A Schur complement for the spin-1 XXZ model on two tetrahedra that share an edge

The bonds ⟨ij⟩ are 1–2, 1–3, 1–4, 2–3, 2–4, 3–4, 3–5, 3–6, 4–5, 4–6, 5–6. H = Σ J [Δ SᵢᶻSⱼᶻ − SᵢˣSⱼˣ − SᵢʸSⱼʸ], in the sector whose total Sᶻ is N below its maximum. Enclose the lowest eigenvalue E₀ for
  (a) N = 2; J = 2; Δ = −1/2
  (b) N = 2; J = 2; Δ = 1/2
  (c) N = 2; J = 2 on 1–2, 3–4, 5–6 and 4 elsewhere; Δ = 4

Bounds, including intermediate ones, are rounded outwards (lower ones down, upper ones up). Percentages come from the rounded numbers as printed.

(a) Label each site by its number m of steps down from Sᶻ = 1, and write each coefficient as ψ times the root of the product of the binomial coefficients C(2, m). No off-diagonal element is positive, so by Perron–Frobenius some ground state is nonnegative and has every symmetry. Up to the site permutations (1 5 2 6), (1 2) and (3 4), the amplitudes (with their weights) are ψ₁ on 200000 (4), ψ₂ on 110000 (8), ψ₃ on 101000 (32), ψ₄ on 100010 (16), ψ₅ on 002000 (2), ψ₆ on 001100 (4). The weight w counts the configurations that share an amplitude, times that product. H is symmetric for the squared norm Σ wψ², and ⟨H⟩ = Σ wψ(Hψ)/Σ wψ². On the amplitudes, H acts as
  (Hψ)₁ = −5ψ₁ − 4ψ₂ − 8ψ₃
  (Hψ)₂ = −2ψ₁ − 6ψ₂ − 8ψ₃
  (Hψ)₃ = −ψ₁ − 2ψ₂ − 8ψ₃ − 4ψ₄ − ψ₅ − 2ψ₆
  (Hψ)₄ = −8ψ₃ − 9ψ₄
  (Hψ)₅ = −16ψ₃ − ψ₅ − 4ψ₆
  (Hψ)₆ = −16ψ₃ − 2ψ₅ − 2ψ₆

Single out ψ₄, which has the lowest diagonal entry. Call its index a, and write Hₐₖ for the coefficient of ψₖ in (Hψ)ₐ. The block Q of the other amplitudes has no positive off-diagonal element. So for any positive vector u, it exceeds the diagonal matrix of the ratios dₖ = (Qu)ₖ/uₖ by a sum of squares. Eliminating those amplitudes then proves H ≥ E, if E is below every dₖ and Σₖ HₐₖHₖₐ/(dₖ − E) ≤ Hₐₐ − E. With u = (29, 27, 32, 40, 38) the ratios are −509/29, −476/27, −455/32, −88/5, −334/19, and E = −17.84 passes:
  32/(−455/32 + 17.84) ≤ 8.8368 ≤ −9 + 17.84 = 8.84.

For an upper bound, ψ = (7, 7, 8, 7, 10, 9) has Hψ = (−127, −120, −141, −127, −174, −166) and ⟨H⟩ = (−3556 − 6720 − 36096 − 14224 − 3480 − 5976)/(196 + 392 + 2048 + 784 + 200 + 324) ≤ −17.7616. Second-order perturbation theory, Hₐₐ − Σₖ HₐₖHₖₐ/(Hₖₖ − Hₐₐ), gives −9 − 32 = −41, provably too low.

Hence −17.84 ≤ E₀ ≤ −17.7616, a gap of 0.67% of the trial energy's depth below the best unsymmetrized configuration (at −6). Numerically (uncertified) E₀ ≈ −17.7707, so the lower bound has 88% of the slack.

(b) Now
  (Hψ)₁ = 5ψ₁ − 4ψ₂ − 8ψ₃
  (Hψ)₂ = −2ψ₁ + 6ψ₂ − 8ψ₃
  (Hψ)₃ = −ψ₁ − 2ψ₂ − 4ψ₄ − ψ₅ − 2ψ₆
  (Hψ)₄ = −8ψ₃ + ψ₄
  (Hψ)₅ = −16ψ₃ + ψ₅ − 4ψ₆
  (Hψ)₆ = −16ψ₃ − 2ψ₅ + 2ψ₆

Single out ψ₃. With u = (1, …, 1) the ratios are 1, 4, 1, −3, 0, and E = −10.13 passes:
  8/(1 + 10.13) + 16/(4 + 10.13) + 32/(1 + 10.13) + 16/(−3 + 10.13) + 32/(0 + 10.13) ≤ 10.1293 ≤ 10.13.

With u = (4, 3, 4, 10, 8) the ratios are 2, 10/3, 1, −11/5, −1/2, and E = −10.1 passes:
  8/(2 + 10.1) + 16/(10/3 + 10.1) + 32/(1 + 10.1) + 16/(−11/5 + 10.1) + 32/(−1/2 + 10.1) ≤ 10.0938 ≤ 10.1.

For an upper bound, ψ = (5, 4, 7, 5, 14, 11) has Hψ = (−47, −42, −69, −51, −142, −118) and ⟨H⟩ = (−940 − 1344 − 15456 − 4080 − 3976 − 5192)/(100 + 128 + 1568 + 400 + 392 + 484) = −7747/768 ≤ −10.0872. Second-order perturbation theory gives −8/5 − 8/3 − 32 − 16 − 16 ≈ −68.267, provably too low.

Hence −10.1 ≤ E₀ ≤ −10.0872, a gap of 0.12% of the trial energy's depth below the best unsymmetrized configuration (at 1). Numerically E₀ ≈ −10.0944, so the upper bound has 56% of the slack.

(c) Now
  (Hψ)₁ = 72ψ₁ − 4ψ₂ − 16ψ₃
  (Hψ)₂ = −2ψ₁ + 80ψ₂ − 16ψ₃
  (Hψ)₃ = −2ψ₁ − 4ψ₂ + 52ψ₃ − 8ψ₄ − 2ψ₅ − 4ψ₆
  (Hψ)₄ = −16ψ₃ + 68ψ₄
  (Hψ)₅ = −32ψ₃ + 8ψ₅ − 4ψ₆
  (Hψ)₆ = −32ψ₃ − 2ψ₅ + 16ψ₆

Single out ψ₅. With u = (1, 1, 1, 1, 4) the ratios are 52, 62, 22, 52, 8, and E = 2.98 passes:
  64/(22 − 2.98) + 8/(8 − 2.98) ≤ 4.9586 ≤ 8 − 2.98 = 5.02.

With u = (1, 1, 3, 1, 14) the ratios are 20, 30, 86/3, 20, 64/7, and E = 3.89 passes:
  64/(86/3 − 3.89) + 8/(64/7 − 3.89) ≤ 4.1061 ≤ 8 − 3.89 = 4.11.

For an upper bound, ψ = (0, 0, 1, 0, 14, 5) has Hψ = (−16, −16, 4, −16, 60, 20) and ⟨H⟩ = (128 + 1680 + 400)/(32 + 392 + 100) = 552/131 ≤ 4.2138. Second-order perturbation theory gives 8 − 16/11 − 1 ≈ 5.545, provably too high.

Hence 3.89 ≤ E₀ ≤ 4.2138, a gap of 8.6% of the trial energy's depth below the best unsymmetrized configuration (at 8). Numerically E₀ ≈ 3.9884, so the upper bound has 70% of the slack.